Temple and Schur bounds for V₆ as a triangle with a dangling site on each vertex

All 6 sites are V⁴⁺ (s = 1/2). H = Σ J Sᵢ·Sⱼ over 6 bonds (model values, cm⁻¹):
J = 250 on 3–6
J = 200 on 1–4, 2–5
J = 100 on 1–2, 2–3
J = 70 on 1–3
Bound E(S), the lowest energy of total spin S, and find the ground state's spin.

Bounds are rounded outwards (lower ones down, upper ones up), and the terms of Schur's sum are rounded up. Errors and differences come from the printed numbers.

With S(…) summing spins, H is H₀ = 200 S₁·S₄ + 250 S₃·S₆ + 200 S₂·S₅ plus V = 100 S₁·S₂ + 70 S₁·S₃ + 100 S₂·S₃. If S(1,4), S(3,6), S(1,3,4,6) and S(2,5) have spins a, b, c and d, H₀ has Kambe's levels ε = 100 a(a+1) + 125 b(b+1) + 100 d(d+1) − 487.5. Piece by piece,
  35 S(1,2,3)² ≥ 35×(1/2)×(3/2) = 26.25
  30 S₂·S(1,3) ≥ −30×(1/2)×(1 + 1) = −30
Pairs in several pieces get their full J: 70 + 30 = 100 on 1–2, 2–3. Subtract the squares' s(s+1) terms, 105×0.75 = 78.75. So V ≥ 26.25 − 30 − 78.75 = −82.5.

By Weyl, a sector's nth level is at least its nth ε − 82.5; ρ is this bound for n = 2. Its first Kambe state has ⟨H⟩ = η ≥ E, where each bond of V adds J × projection factors × the dot product of the groups it joins. V's squared elements w to other states follow from 6j symbols, and only nonzero ones are listed. Temple gives E ≥ η − Σw/(ρ − η) if η < ρ. The Schur complement gives E ≥ L if L < ρ and Σ w/(ε − 82.5 − L) ≤ η − L.

S = 0, 5 multiplets: (a, b, c, d) = (0, 0, 0, 0) at ε = −487.5, (1, 0, 1, 1) at −87.5, (1, 1, 0, 0) at −37.5, (0, 1, 1, 1) at −37.5, …
  η = −487.5 + 0 + 0 + 0 = −487.5, and ρ = −170.
  To (1, 0, 1, 1) at −87.5: w = 100²×3/16 = 1875
  To (1, 1, 0, 0) at −37.5: w = 70²×3/16 = 918.75
  To (0, 1, 1, 1) at −37.5: w = 100²×3/16 = 1875
  Temple: E ≥ −487.5 − 4668.75/317.5 ≥ −502.3.
  Schur: L = −500.6 works, as 1875/330.6 + 918.75/380.6 + 1875/380.6 ≤ 5.68 + 2.42 + 4.93 = 13.03 ≤ 13.1.

S = 1, 9 multiplets: (a, b, c, d) = (0, 0, 0, 1) at ε = −287.5, (1, 0, 1, 0) at −287.5, (0, 1, 1, 0) at −237.5, (1, 0, 1, 1) at −87.5, …
  η = −287.5 + 0 + 0 + 0 = −287.5. The lowest ε is degenerate, so Weyl's E ≥ −370 stands.

Diagonalization certifies −498.3067 ≤ E(0) ≤ −498.3066. Errors from that upper end, relative to η − E ≈ −487.5 + 498.3066 = 10.8066, with Schur and Ritz keeping the lowest Kambe states exactly:
  Weyl: ≥ −570 (663%)
  Temple: ≥ −502.3 (37%)
  1 state: ≥ −500.6 (21%), ≤ −487.5 (100%)
  2 states: ≥ −499.18 (8.1%), ≤ −492.7 (52%)
  4 states: ≥ −498.3067 (<0.01%), ≤ −498.3065 (<0.01%)
With the true second level, about −146.3, in place of ρ, Temple's formula would give −487.5 − 4668.75/341.2 ≈ −501.2, an error of 27%.

For other spins Weyl gives E(2) ≥ −170 from (1, 0, 1, 1), E(3) ≥ 80 from (1, 1, 2, 1). So S = 0 is lowest, by between −370 + 498.3066 = 128.3066 and −287.5 + 498.3067 = 210.8067 cm⁻¹.